Magnetization steps of spins 1/2 on a nonagonal antiprism

All 18 sites have spin s = 1/2. H = Σ J Sᵢ·Sⱼ over 36 bonds:
J = 3 on 1–10, 1–11, 2–11, 2–12, 3–12, 3–13, 4–13, 4–14, 5–14, 5–15, 6–15, 6–16, 7–16, 7–17, 8–17, 8–18, 9–10, 9–18
J = 2 on the path 1–2–…–9, the path 10–11–…–18, 1–9, 10–18
Bound the lowest energy E(S) of each total spin. With M the total Sᶻ, which M are provably the ground state's in H − hM?

Bounds on E(S) are rounded outwards (lower ones down, upper ones up). Gaps, steps and percentages come from the printed numbers.

The polarized state has E(9) = 18×0.5 + 18×0.75 = 22.5. A magnon Σ uᵢS⁻ᵢ lowers this by ε if εuᵢ = Σⱼ J sⱼ(uᵢ − uⱼ). Here Σⱼ J sⱼ is 5 on every site, which leads to ε(ε − 9/2)²(ε − 6)(ε − 15/2)²(ε³ − 15ε² + (243/4)ε − 267/8)²(ε³ − 15ε² + (279/4)ε − 753/8)² = 0. The largest ε is 7.5 (2-fold). Magnons are bosons whose hard cores and SᶻSᶻ repulsion (J > 0) only raise the energy, so E(9 − k) ≥ 22.5 − 7.5k, and ε is the saturation field. A mode with this ε has u = 1 on {1,4,7,12,15,18} and −1 on {2,5,8,10,13,16}, and 0 elsewhere.

For S = 3, split H − M into solvable pieces and their symmetry images, whose minima add up to a lower bound. S(A) sums the spins on the sites A, and a ⊗ b → c gives the sizes of two spins and of their sum. M′ is a piece's own M:
  0.5 S₁·S₂ − 0.5M′ is least at 1/2 ⊗ 1/2 → 0: 0.5×(−0.75) − 0.5×0 = −0.375 [18 images]
  0.75 S(1,2,11)² is least at spin 1/2: 0.75×0.75 = 0.5625 [18 images]
Bonds in several pieces get their full J: 1.5 + 0.5 = 2 on 1–2; 2×1.5 = 3 on 1–10 (and bonds equivalent by symmetry). The pieces' fields total 2×0.5 = 1 on every site. Subtract the squares' s(s+1) terms, 30.375. The sum is −18×0.375 + 18×0.5625 − 30.375 = −27, so at M = S, E(S) ≥ −27 + S.

A moment bound minimizes ⟨H⟩ requiring only ⟨O†O⟩ ≥ 0 for spin polynomials O of a given degree (at degree 3, scalars and vectors on connected sites), and that S² acts as S(S+1) in the moments used. From degree 2 it also uses two facts about a sector's lowest state: ⟨[H, Sᵢ·Sⱼ×Sₖ]⟩ = 0, and ⟨[O, [H, O]]⟩ ≥ 0 for O = Σ c Sᵢ·Sⱼ. At S = 3 the sizes are 9 (<0.1 s), 317 (0.8 s) and 1064 (3 s) moments. Certified bounds on E(S), with the pieces retuned for each S:
S | multiplets | magnons ≥ | pieces ≥ | degree 1 ≥ | degree 2 ≥ | degree 3 ≥ | trial ≤
8 | 17 | 15.000 | 14.750 | −3.751 | 14.382 | 14.958 | 15.000
7 | 135 | 7.500 | 7.000 | −10.417 | 6.640 | 7.464 | 7.609
6 | 663 | 0.000 | −0.750 | −16.251 | −0.504 | 0.438 | 0.768
5 | 2244 | −7.500 | −8.500 | −21.251 | −6.661 | −5.837 | −5.362
4 | 5508 | −15.000 | −16.250 | −25.417 | −11.846 | −11.320 | −10.802
3 | 9996 | −22.500 | −24.000 | −28.751 | −16.047 | −15.555 | −15.226
2 | 13,260 | −30.000 | −24.750 | −31.251 | −19.110 | −18.335 | −17.522
1 | 11,934 | −37.500 | −24.750 | −32.917 | −20.885 | −20.315 | −19.612
0 | 4862 | −45.000 | −24.750 | −33.751 | −21.537 | −21.224 | −21.127

Relative to the spectrum's width, about 22.5 + 21.127 = 43.627, the worst gaps to the trial energies are 55% for magnons (at S = 0), 20% for pieces (at S = 3), 43% for degree 1 (at S = 8), 3.6% for degree 2 (at S = 2) and 1.9% for degree 3 (at S = 2).

M = S is lowest wherever its trial energy − hS is below the lower bound − hS′ of every other spin S′. That proves these steps below saturation:
  M = 0 between h = 0 and −20.315 + 21.127 = 0.812
  M = 3 between h = −15.226 + 18.335 = 3.109 and −11.32 + 15.226 = 3.906
  M = 4 between h = −10.802 + 15.555 = 4.753 and −5.837 + 10.802 = 4.965
  M = 6 between h = 0.768 + 5.837 = 6.605 and 7.5 − 0.768 = 6.732
  M = 7 between h = 7.609 − 0.438 = 7.171 and 15 − 7.609 = 7.391
The widest of these, at M = 0, spans 11% of the saturation field. The table leaves M = 1, 2, 5 and 8 undecided.